Cutting a benzenoid C₃₄H₂₀ hydrocarbon of eight rings into fragments: lower bounds in the Hubbard model

The molecule is C₃₄H₂₀, with the SMILES c1ccc2cc3c(cc2c1)c1ccccc1c1c2ccccc2c2cc4ccccc4cc2c31. Its 34 carbons, numbered in that order, have one π orbital each, and the 41 bonds are 1–2–…–10, 11–12–…–34, 1–10, 4–9, 6–34, 7–11, 11–16, 17–34, 18–23, 24–33 and 26–31. The Hamiltonian is H = −t Σ hᵢⱼ + U Σ nᵢ↑nᵢ↓, where hᵢⱼ = Σσ (c†ᵢσ cⱼσ + h.c.) hops along a bond. Here t = 1 and U = 4, so energies are in units of t.

We bound E₀, the lowest energy of this finite lattice model with 34 π electrons, using interacting pieces of at most six atoms.

Bounds are rounded outwards (lower ones down, upper ones up), unless marked “about”. Gaps and percentages come from the printed numbers.

From above, the best determinant found, which breaks spin symmetry with |n↑ − n↓| up to 0.77, gives −18.832 and a matrix-product state of bond dimension 300 gives E₀ ≤ −22.827, with a hopping energy of −39.2. For a lower bound, put xᵢ = nᵢ − 1 and qᵢ = xᵢ²/2. Since Σxᵢ = 0, the on-site terms equal 4Σqᵢ. If H is cut into pieces, E₀ is at least the sum of their lowest eigenvalues, each taken over all electron numbers N and spins S (Anderson's bound).

Start with the hexagons. Each term is shared equally among those of the eight pieces that contain it. Like pieces share a row.

piece | how many | N, S | energy ≥
−(h₁₂ + h₁,₁₀ + h₂₃ + h₃₄ + h₉,₁₀) − (1/2)h₄₉ + 4(q₁ + q₂ + q₃ + q₁₀) + 2(q₄ + q₉) | 4 | 6, 0 | −3.688
−(h₄₅ + h₅₆ + h₇₈ + h₈₉) − (1/2)(h₄₉ + h₆₇) + 2(q₄ + q₆ + q₇ + q₉) + 4(q₅ + q₈) | 2 | 6, 0 | −3.634
−(1/2)(h₆₇ + h₁₁,₁₆ + h₁₇,₃₄) − (h₆,₃₄ + h₇,₁₁ + h₁₆,₁₇) + 2(q₆ + q₇ + q₁₁ + q₁₆ + q₁₇ + q₃₄) | 2 | 6, 0 | −4.060

So E₀ ≥ −4×3.688 − 2×3.634 − 2×4.060 = −30.140. The pieces' ground states disagree: ⟨h₆₇⟩ is 0.52 in {6, 7, 11, 16, 17, 34} but 0.97 in {4, 5, 6, 7, 8, 9} (the symmetry-averaged trial state has 0.90), and ⟨q₁₁⟩ is 0.130 in {11, 12, 13, 14, 15, 16} but 0.152 in {6, 7, 11, 16, 17, 34} (the trial state has 0.133). Moving a little of a term to the piece where it contributes the higher energy raises the sum.

The next table tunes the shares, then adds a free-electron piece that spans the whole graph (its minimum is −Σ|one-electron levels|), and then lets overlapping pieces trade terms Sᵢ·Sⱼ, xᵢxⱼ and longer hops that cancel in the sum.

pieces | how many | atoms in each | equal | tuned | free piece | trades | gap/hopping energy | seconds
bonds | 41 | 2 | −54.91 | −54.77 | −40.58 | −40.58 | 45% | 2.5
stars (an atom and its neighbours) | 34 | 3–4 | −32.31 | −28.04 | −28.04 | −27.96 | 13% | 3.1
connected triples | 62 | 3 | −36.09 | −33.04 | −31.94 | −31.90 | 23% | 6.5
hexagons | 8 | 6 | −30.14 | −29.87 | −29.12 | −28.95 | 16% | 4.2
connected sets of four | 110 | 4 | −35.70 | −27.49 | −27.49 | −26.59 | 9.6% | 47
bonds with all their neighbours | 41 | 4–6 | −31.57 | −26.71 | −26.71 | −25.59 | 7.0% | 61

For the bonds with all their neighbours, the three steps remove 56%, 0% and 13% of the equal shares' gap. The stars end above the hexagons, although the latter have up to six atoms. Without the free piece, the tuned bonds do worse than simply dropping U, which gives about −48.12.

Here is a whole certificate on the stars, with the shares from the column “tuned” rounded. Copies are images under the twofold symmetry of H. A piece's slack is its mean in the symmetry-averaged trial state less its bound.

piece | copies | N, S | energy ≥ | slack
−0.5h₁₂ − 0.6h₂₃ − 0.2q₁ + 3.7q₂ + q₃ | 2 | 2, 0 or 4, 0 | −0.787 | 0.121
−0.5h₁₂ − 0.6h₁,₁₀ + 3.7q₁ − 0.2q₂ + q₁₀ | 2 | 2, 0 or 4, 0 | −0.787 | 0.121
−0.4h₁,₁₀ − 0.3h₉,₁₀ + 0.5q₁ − 0.1q₉ + 2.5q₁₀ | 2 | 2, 0 or 4, 0 | −0.505 | 0.095
−0.4h₂₃ − 0.3h₃₄ + 0.5q₂ + 2.6q₃ − 0.1q₄ | 2 | 2, 0 or 4, 0 | −0.495 | 0.096
−0.7h₃₄ − 0.8h₄₅ − 0.5h₄₉ + 0.4q₃ + 4.2q₄ + 1.1q₅ − 0.1q₉ | 2 | 3, 1/2 or 5, 1/2 | −1.354 | 0.261
−0.2(h₄₅ + h₅₆) + 1.6q₅ + 0.1q₆ | 2 | 3, 1/2 | −0.280 | 0.074
−0.5h₄₉ − 0.8h₈₉ − 0.7h₉,₁₀ − 0.1q₄ + q₈ + 4.3q₉ + 0.5q₁₀ | 2 | 3, 1/2 or 5, 1/2 | −1.338 | 0.260
−0.8h₅₆ − 0.5(h₆₇ + h₆,₃₄) + 1.3q₅ + 3.9q₆ | 2 | tie, 3 to 5 electrons | −1.197 | 0.219
−0.5(h₆₇ + h₇,₁₁) − 0.8h₇₈ + 3.9q₇ + 1.2q₈ | 2 | tie, 3 to 5 electrons | −1.208 | 0.219
−0.5(h₆,₃₄ + h₁₇,₃₄ + h₃₃,₃₄) + 0.1q₁₇ + 3.9q₃₄ | 1 | tie, 3 to 5 electrons | −1.001 | 0.245
−0.2(h₇₈ + h₈₉) + 0.1q₇ + 1.8q₈ − 0.1q₉ | 2 | 2, 0 or 4, 0 | −0.283 | 0.084
−0.5(h₇,₁₁ + h₁₁,₁₆) − 0.7h₁₁,₁₂ + 4.1q₁₁ + 0.7q₁₂ | 2 | tie, 3 to 5 electrons | −1.119 | 0.227
−0.3h₁₁,₁₂ − 0.4h₁₂,₁₃ − 0.1q₁₁ + 2.5q₁₂ + 0.5q₁₃ | 2 | 2, 0 or 4, 0 | −0.505 | 0.096
−0.5(h₁₁,₁₆ + h₁₆,₁₇) − 0.7h₁₅,₁₆ + 0.7q₁₅ + 4.1q₁₆ | 2 | tie, 3 to 5 electrons | −1.119 | 0.223
−0.6h₁₂,₁₃ − 0.5h₁₃,₁₄ + 0.8q₁₂ + 3.7q₁₃ − 0.2q₁₄ | 2 | 2, 0 or 4, 0 | −0.814 | 0.133
−0.5h₁₃,₁₄ − 0.6h₁₄,₁₅ − 0.2q₁₃ + 3.7q₁₄ + 0.9q₁₅ | 2 | 2, 0 or 4, 0 | −0.800 | 0.129
−0.4h₁₄,₁₅ − 0.3h₁₅,₁₆ + 0.5q₁₄ + 2.4q₁₅ − 0.1q₁₆ | 2 | 2, 0 or 4, 0 | −0.516 | 0.096
−0.5(h₁₆,₁₇ + h₁₇,₁₈ + h₁₇,₃₄) + 3.9q₁₇ + 0.1q₃₄ | 1 | tie, 3 to 5 electrons | −1.001 | 0.238

So E₀ ≥ −2×0.787 − 2×0.787 − 2×0.505 − 2×0.495 − 2×1.354 − 2×0.280 − 2×1.338 − 2×1.197 − 2×1.208 − 1.001 − 2×0.283 − 2×1.119 − 2×0.505 − 2×1.119 − 2×0.814 − 2×0.800 − 2×0.516 − 1.001 = −28.216. The slacks of all copies add up to 5.391, which is this certificate's gap up to rounding, and 10% of that lies in the piece on {3, 4, 5, 9} and its image. The best entry in the table of all the cuts gives −25.59 ≤ E₀ ≤ −22.827.